CH₃ torsion in 2-acetylpyrazine: the A–E splitting

The CH₃ group of 2-acetylpyrazine (SMILES CC(=O)c1cnccn1), with the dihedral O–C–C–N near 180°, turns about its C–C bond. In cm⁻¹, on 2π-periodic functions,

H = −5.29 d²/dφ² + V, V = 390(1 − cos 3φ)/2 − 12(1 − cos 6φ)/2.

V was fitted to MP2/def2-TZVP energies along a relaxed scan, and F = 5.29 comes from the reduced moment of inertia; the rounded numbers define H.

H mixes the waves exp(imφ) only within a class of m modulo 3. Let E_A and E_E be the lowest levels for m ≡ 0 and m ≡ 1, and bound δ = E_E − E_A. All claims are about this model, not about experiment.

Bounds, including derived ones, are rounded outwards (lower ones down, upper ones up). Widths, ratios and the difference of two Ritz values come from the printed numbers.

With c = cos 3φ, V = 183 − 195c + 12c² ≥ 0. The positive function exp(bc) has local energy Hψ/ψ = V + 47.61(bc − b²(1 − c²)). At b = 1.23 that is 110.9708 − 136.4397c + 84.02917c², least at c = 0.812, so by Barta's inequality both levels are at least 55.58.

In plane waves the diagonal is 5.29m² + 189, and m is coupled to m ± 3 by −97.5 and to m ± 6 by 3. For E_E keep the 5 waves m = −5, −2, 1, 4, 7, whose diagonal entries are 321.25, 210.16, 194.29, 273.64, 448.21. The lowest eigenvector of this block is about (0.215, 0.591, 0.690, 0.349, 0.083), and gives E_E ≤ 62.73.

Since V ≥ 0 and E_E ≤ 62.8, on the omitted waves H − E_E is at least the diagonal matrix 5.29m² − 62.8, which is 275.76 at m = −8, 466.2 at m = 10, 577.29 at m = −11 and 831.21 at m = 13, and larger beyond. Eliminating them (a Schur complement) therefore takes at most Σₘ H_am H_mb/(5.29m² − 62.8) from the block, as a matrix in a and b. The corners lose 97.5²/275.76 + 3²/577.29 = 34.489 at m = −5 and 97.5²/466.2 + 3²/831.21 = 20.402 at m = 7; the off-diagonal entries beside them lose −1.06 and −0.627, and the diagonal loses 0.0326 at m = −2 and 0.0193 at m = 4. With 61.07 subtracted from its diagonal, the lowered block has the positive pivots 225.7, 107.8, 47.34, 22.52, 0.016. So E_E ≥ 61.07.

Keeping more waves of least |m| in each class gives:

waves | E_A | E_E | δ | width/final δ | time
1 | ≤ 189.0 | ≤ 194.3 | no bound | – | 2 ms
3 | [38, 75] | [−12, 77] | [−87, 39] | 10000 | 7 ms
5 | [61.452, 62.316] | [61.07, 62.73] | [−1.3, 1.3] | 210 | 20 ms
7 | [61.7540, 61.7636] | [61.762, 61.787] | [−0.002, 0.033] | 2.9 | 30 ms
9 | [61.756099, 61.756131] | [61.76820, 61.76833] | [0.01206, 0.01224] | 0.015 | 40 ms
11 | [61.75610391, 61.75610393] | [61.76822024, 61.76822039] | [0.01211631, 0.01211648] | 1.4×10⁻⁵ | 60 ms

With 1 wave the omitted floor, 47.61 at |m| = 3, is not above the rounded upper bound 189, so E_A has no Schur bound. Barta's bound misses E_A by 6.2, or 510 times δ, and the Schur bound overtakes it with 5 waves. The two levels' brackets separate with 9 waves. The difference of two Ritz values is no bound: with 5 waves it is 0.41. For 2-acetylpyrazine the splitting is 363.23 to 363.25 MHz, 0.00229 of the free rotor's value 5.29 cm⁻¹.

Changing one thing at a time:

change | waves | E_A | δ | lower end/0.01211631
CD₃ (F = 2.68) | 15 | [44.426, 44.427] | [0.0001109, 0.0001110] | 0.00915
CT₃ (F = 1.81) | 17 | [36.668, 36.669] | [3.330×10⁻⁶, 3.331×10⁻⁶] | 0.000275
cos 6φ term dropped | 13 | [64.997, 64.998] | [0.0108205, 0.0108207] | 0.893
coefficient 390 lowered to 330 | 11 | [56.068, 56.069] | [0.02656, 0.02657] | 2.19
coefficient 390 raised to 450 | 13 | [66.994, 66.995] | [0.005797, 0.005798] | 0.478

Without the term in cos 6φ H is Mathieu's operator with q = 390/47.61 ≈ 8.19156. The deep-well formula 285.66·√(2/π)·q^(3/4)·exp(−4√q) gives 0.01177, which is 1.09 times the certified 0.0108205.

Gaps and ratios use the printed bounds unless stated. Intermediate decimals and uncertified values are each rounded from full precision. The final splitting is the row with 11 waves.